The ground-state spin of Mn₉Cr₂ as an 11-site fragment of the triangular lattice

Sites 1…7, 9, 10 are Mn²⁺ (s = 5/2); sites 8, 11 are Cr³⁺ (s = 3/2). H = Σ J Sᵢ·Sⱼ over 16 bonds (model values, cm⁻¹):
J = 12 on 4–8, 7–11, 8–9, 10–11
J = 1 on 1–2, 1–3, 2–3, 3–5, 3–6, 4–5, 4–9, 5–6, 5–9, 6–7, 6–10, 7–10
Without diagonalizing, which total spin from 1/2 to 51/2 has the least energy E(S)? M is the total Sᶻ.

Bounds are rounded outwards (lower ones down, upper ones up). Differences and the percentage come from the printed bounds.

Lieb–Mattis fails on the loop 1–2–3–1, with its 3 antiferromagnetic bonds. A best collinear state turns 2, 5, 7, 8, 10 down and frustrates 1–3, 3–6, 4–9, 7–10, for an energy −255 + 2×25 = −205 and |M| = 5/2. Others tie with it at |M| = 1/2 and 9/2. A matrix-product state certifies E(3/2) ≤ −254.31. Any sector with a lower bound above that is out.

Split H − 5M into solvable pieces, whose minima add up to a lower bound. S(A) sums the spins on the sites A, and a ⊗ b → c gives the sizes of two spins and of their sum. M′ is a piece's own M:
  10 S₈·S(4,9) is least at 3/2 ⊗ 5 → 7/2: 10×(−9) = −90; likewise S₁₁·S(7,10)
  0.5 S(1,2,3)² − 3.5M′ is least at spin 5/2: 0.5×8.75 − 3.5×(5/2) = −4.375
  0.5 S(3,5,6)² − 1.5M′ is least at spin 1/2: 0.5×0.75 − 1.5×(1/2) = −0.375
  0.5 S(4,8,9)² − 1.5M′ is least at spin 1/2: 0.5×0.75 − 1.5×(1/2) = −0.375; likewise S(7,10,11)²
  S(4,9)·S(5,8) − 3.5M′ is least at 5 ⊗ 4 → 3: −19 − 3.5×3 = −29.5; likewise S(6,11)·S(7,10)
Bonds in several pieces get their full J: 10 + 2×1 = 12 on 4–8 (and bonds equivalent by symmetry). The pieces' fields total 3.5 on 1, 2; 3.5 + 1.5 = 5 on 3…11. The field missing on single spins costs at most 2×1.5×(5/2) = 7.5. Subtract the squares' s(s+1) terms, 47.5. The sum is −2×90 − 4.375 − 0.375 − 2×0.375 − 2×29.5 − 7.5 − 47.5 = −299.5, so at M = S, E(S) ≥ −299.5 + 5S. That reaches −254.31 at S ≈ 9.04, and excludes S ≥ 19/2.

A moment bound minimizes ⟨H⟩ requiring only ⟨O†O⟩ ≥ 0 for spin polynomials O of a given degree (at degree 3, scalars and vectors on connected sites), and that S² acts as S(S+1) in the moments used. Optimality adds two facts about a sector's lowest state: ⟨[H, Sᵢ·Sⱼ×Sₖ]⟩ = 0, and ⟨[O, [H, O]]⟩ ≥ 0 for O = Σ c Sᵢ·Sⱼ. Certified bounds on E(S) (costs are for S = 3/2), with a dash where one wasn't run:
S | multiplets | degree 1 (18 moments, <0.1 s) ≥ | degree 2 (326, 0.2 s) ≥ | + optimality (326, 0.3 s) ≥ | + degree 3 (884, 0.8 s) ≥ | trial ≤
1/2 | 378,650 | −318.70 | −254.99 | −254.87 | −254.51 | −254.24
3/2 | 722,504 | −318.54 | −254.94 | −254.85 | −254.48 | −254.31
5/2 | 1,001,846 | −317.90 | −254.59 | −254.50 | −254.11 | −254.00
7/2 | 1,196,126 | −316.74 | −253.63 | – | – | –
9/2 | 1,296,310 | −315.01 | −251.98 | – | – | –
11/2 | 1,305,130 | −312.72 | −249.83 | – | – | –
13/2 | 1,235,374 | −310.00 | −247.17 | – | – | –
15/2 | 1,106,734 | −306.85 | −244.05 | – | – | –
17/2 | 941,982 | −303.28 | −240.44 | – | – | –
The spins not listed are already excluded.

Degree 1 removes none; degree 2 removes S = 7/2 to 17/2; optimality removes none; degree 3 removes S = 5/2. E(3/2) is enclosed to 0.17 cm⁻¹ (0.067% of 254.31). The bounds don't decide between S = 1/2 and 3/2. The trial energy for S = 1/2 is 0.07 cm⁻¹ above that for 3/2, and E(1/2) is enclosed to 0.27.

Uncertified mean ⟨Sᶻᵢ⟩ at M = S = 3/2 in the last relaxation (trial state in brackets): −0.59 (−0.55) on {1,2}, 1.43 (1.52) on {3}, 0.92 (0.87) on {4,7,9,10}, −0.75 (−0.77) on {5,6}, −0.46 (−0.44) on {8,11}. Over all sites they add up to M, apart from rounding.